Weighted clusters for the spin-1/2 Heisenberg model on a 1/6-depleted kagome lattice, J = (0.8, 0.5, 0.6, 1)

Spins 1/2 sit on an infinite kagome lattice with 1/6 of its sites removed. Its 2D cell has ten sites (A1, A2, B1, B2, C1 to C4, D1, D2), and B2(−1,0) is B2 shifted by (−1,0) cells. Each cell's 16 bonds form four symmetry classes:
class 1, J₁ = 0.8: A1–C1, A1–C3, A2–C2, A2–C4 (making three-site paths)
class 2, J₂ = 0.5: A1–B1, A1–B2, A2–B1, A2–B2(−1,0) (making chains)
class 3, J₃ = 0.6: C1–D1, C2–D1(0,1), C3–D2, C4–D2(−1,1) (making three-site paths)
class 4, J₄ = 1: B1–C1, B1–C2, B2–C3, B2–C4(1,0) (making three-site paths)
H = Σ J Sᵢ·Sⱼ counts each bond once, with ħ = 1. Bound the ground-state energy per site, e.

Bounds are rounded outwards (lower ones down, upper ones up). Unless stated otherwise, gaps and percentages come from the printed numbers.

Let c₁, c₂, c₃, c₄ be the means of ⟨S·S⟩ over each class. Then e = 0.32 c₁ + 0.2 c₂ + 0.24 c₃ + 0.4 c₄. Adding angular momenta shows c₃ + c₄ ≥ −1 on a two-arm star (C1, B1, D1), 2c₃ ≥ −1 on a two-arm star (D1, C1, C2(0,−1)), c₁ + c₃ + c₄ ≥ −5/4 on a three-arm star (C1, A1, B1, D1) and c₁ + c₂ + c₄ ≥ −3/4 on a triangle (A1, B1, C1). Multiplying by 0.08, 0.02, 0.12 and 0.2 and summing gives e ≥ −0.4000.

Any state bounds e from above. These repeat a unit along the given cell vectors, perhaps with commuting or disjoint gates on top, so that interval arithmetic can evaluate them on the infinite lattice.
optimized unit | repeated by | e ≤
ten unentangled spins | (1,0) (0,1) | −0.1912
ten spins with 16 commuting gates exp(−iθSᶻSᶻ), one a bond, in local axes | (1,0) (0,1) | −0.3182
two 10-site clusters | (1,1) (1,−1) | −0.3199
two 10-site clusters joined by four 4-site and two 2-site gates | (1,0) (0,2) | −0.3367

For Anderson's cluster bound, spread one cell's total couplings, 3.2 for c₁, 2 for c₂, 2.4 for c₃ and 4 for c₄, over the matching terms in a cluster, to make an operator W. Averaged over its symmetry copies, ⟨W⟩ = 10e in the ground state, so e ≥ λ/10 for its lowest eigenvalue λ. The weights can be tuned, and other terms added with weights that cancel over equivalent places, since neither changes that average. These are five of 46 clusters tried with tuned weights, each the best trade-off of bound and simplicity in its size range, except V, picked as a weaker contrast:
I, C1 with its three neighbours and two further sites: C1, A1, B1, D1, A2, C2
II, a class-1 bond with its four neighbours and two further sites: A1, C1, B1, C3, B2, D1, D2, C2
III, B1 with its four neighbours and six further sites: B1, A1, A2, C1, C2, B2, B2(−1,0), C3, C4, D1, D1(0,1)
IV, A1 with its four neighbours and eight further sites: A1, B1, B2, C1, C3, C2, C4(1,0), A2, A2(1,0), D1, D2, D1(0,1), D2(0,1)
V, B1 with its four neighbours and eight further sites: B1, A1, A2, C1, C2, B2, B2(−1,0), C3, C4, D1, D1(0,1), C1(0,1), C2(0,−1)

The table has certified lower bounds on e, with the number of free weights in brackets. The gap is from a row's best bound to the best trial state's energy, relative to that energy's magnitude, 0.3367.
cluster | sites | bonds by class | equal weights | tuned weights | added pair terms | added four-site terms | gap | seconds
I | 6 | 2+2+1+2 | −0.3975 | −0.3564 (3) | −0.3558 (4) | −0.3552 (10) | 5.5% | 0.1
II | 8 | 2+2+2+3 | −0.3998 | −0.3556 (5) | −0.3556 (10) | −0.3556 (58) | 5.6% | 0.3
III | 11 | 4+4+2+4 | −0.4015 | −0.3480 (3) | −0.3476 (4) | −0.3470 (10) | 3.1% | 0.8
IV | 13 | 4+4+4+4 | −0.3466 | −0.3456 (4) | −0.3449 (10) | not run | 2.4% | 2
V | 13 | 4+4+4+4 | −0.4053 | −0.3480 (4) | −0.3475 (5) | not run | 3.2% | 2
On IV, tuned weights close 10% of the gap from −0.3466 and added pair terms 7.1%.

Number the sites of IV from 1 to 13. Each row's terms share its weight evenly.
for | terms | equal weight | mean in a ground state of that W | tuned weight
c₁ | 1–4, 1–5 | 1.6 | −0.353 | 2
c₁ | 6–8, 7–9 | 1.6 | −0.436 | 1.2
c₂ | 1–2, 1–3 | 1 | 0.170 | 1.1
c₂ | 2–8, 3–9 | 1 | 0.192 | 0.9
c₃ | 4–10, 5–11 | 1.2 | −0.364 | 1.4
c₃ | 6–12, 7–13 | 1.2 | −0.353 | 1
c₄ | 2–4, 3–5 | 2 | −0.450 | 2.3
c₄ | 2–6, 3–7 | 2 | −0.402 | 1.7
Equal weights let c₁ be −0.436 on 6–8 but −0.353 on the equivalent 1–4. Tuning gives these two terms the weights 0.60 and 1.0, and both means become −0.371 in a mixture of the tuned W's lowest states. For total Sᶻ = 1/2, 3/2, 5/2, 7/2, 9/2, W's lowest levels are −3.4565, −3.4565, −3.4565, −2.5361, −1.4470, and no other sector goes below the least of them. With these rounded weights, interval Cholesky factorization proves W ≥ −3.4565, so e ≥ −0.3457. The table's −0.3456 comes from a separate certificate, with the weights tuned to seven decimals.

That optimum still tells apart operators that the lattice makes equivalent. Added terms equalize the sets (a), (b) and (c) in turn, each the best of up to four tried, using three of the six further free weights.
set | added terms | mean just before its turn | weight
(a) | S·S on 4–12, 5–13 | −0.156 | 0.13
(a) | S·S on 6–10, 7–11 | −0.183 | −0.13
(b) | S·S on 1–10, 1–11 | 0.218 | −0.22
(b) | S·S on 8–12, 9–13 | 0.233 | 0.22
(c) | S·S on 10–11 | 0.200 | 0.17
(c) | S·S on 12–13 | 0.173 | −0.17
The eight earlier weights are now 2.14, 1.06, 1.34, 0.66, 1.46, 0.94, 2.44, 1.56. With this rounding, W ≥ −3.4501, so e ≥ −0.3451, a gain of 0.0006. With unrounded weights, the three steps bring 53%, 20% and 27% of the gain. The table's −0.3449 comes from a separate certificate, with all ten free weights tuned to seven decimals.

The best lower bound is the table's entry for IV with added pair terms, whose certificate isn't printed. So −0.3449 ≤ e ≤ −0.3367, which is 0.1455 to 0.1537 below the unentangled state's −0.1912. Diagonalizing 20 sites with periods (1,1) (1,−1) gives an uncertified −0.3405.
uncertified mean | optimum of cluster IV | best trial state | difference × coefficient in e
c₁ | −0.3609 | −0.3754 | −0.0046
c₂ | 0.1578 | 0.1661 | 0.0017
c₃ | −0.3745 | −0.3112 | 0.0152
c₄ | −0.4277 | −0.4378 | −0.0040
The last column adds up to 0.0083, which differs from cluster IV's gap of 0.0082 owing to rounding.

Retuning cluster IV, without added terms, at other values of J₂ gives these bounds, beside its uncertified means:
J₂ | e ≥ | c₁ | c₂ | c₃ | c₄
−0.1 | −0.3912 | −0.39 | 0.20 | −0.38 | −0.42
0.1 | −0.3752 | −0.39 | 0.20 | −0.38 | −0.42
0.3 | −0.3598 | −0.38 | 0.19 | −0.37 | −0.43
0.7 | −0.3559 | −0.09 | −0.34 | −0.64 | −0.20
0.9 | −0.3852 | −0.07 | −0.38 | −0.67 | −0.16
1.3 | −0.4502 | −0.05 | −0.42 | −0.71 | −0.11
Used as a trial state at another J₂, the original ground state has energy e + (0.4 c₂)(J₂ − 0.5), which can't be below that row's bound. Since e ≤ −0.3367, J₂ = 0.7 gives c₂ ≥ (−0.3559 + 0.3367)/0.08 ≥ −0.240 and J₂ = −0.1 gives c₂ ≤ (−0.3912 + 0.3367)/(−0.24) ≤ 0.228.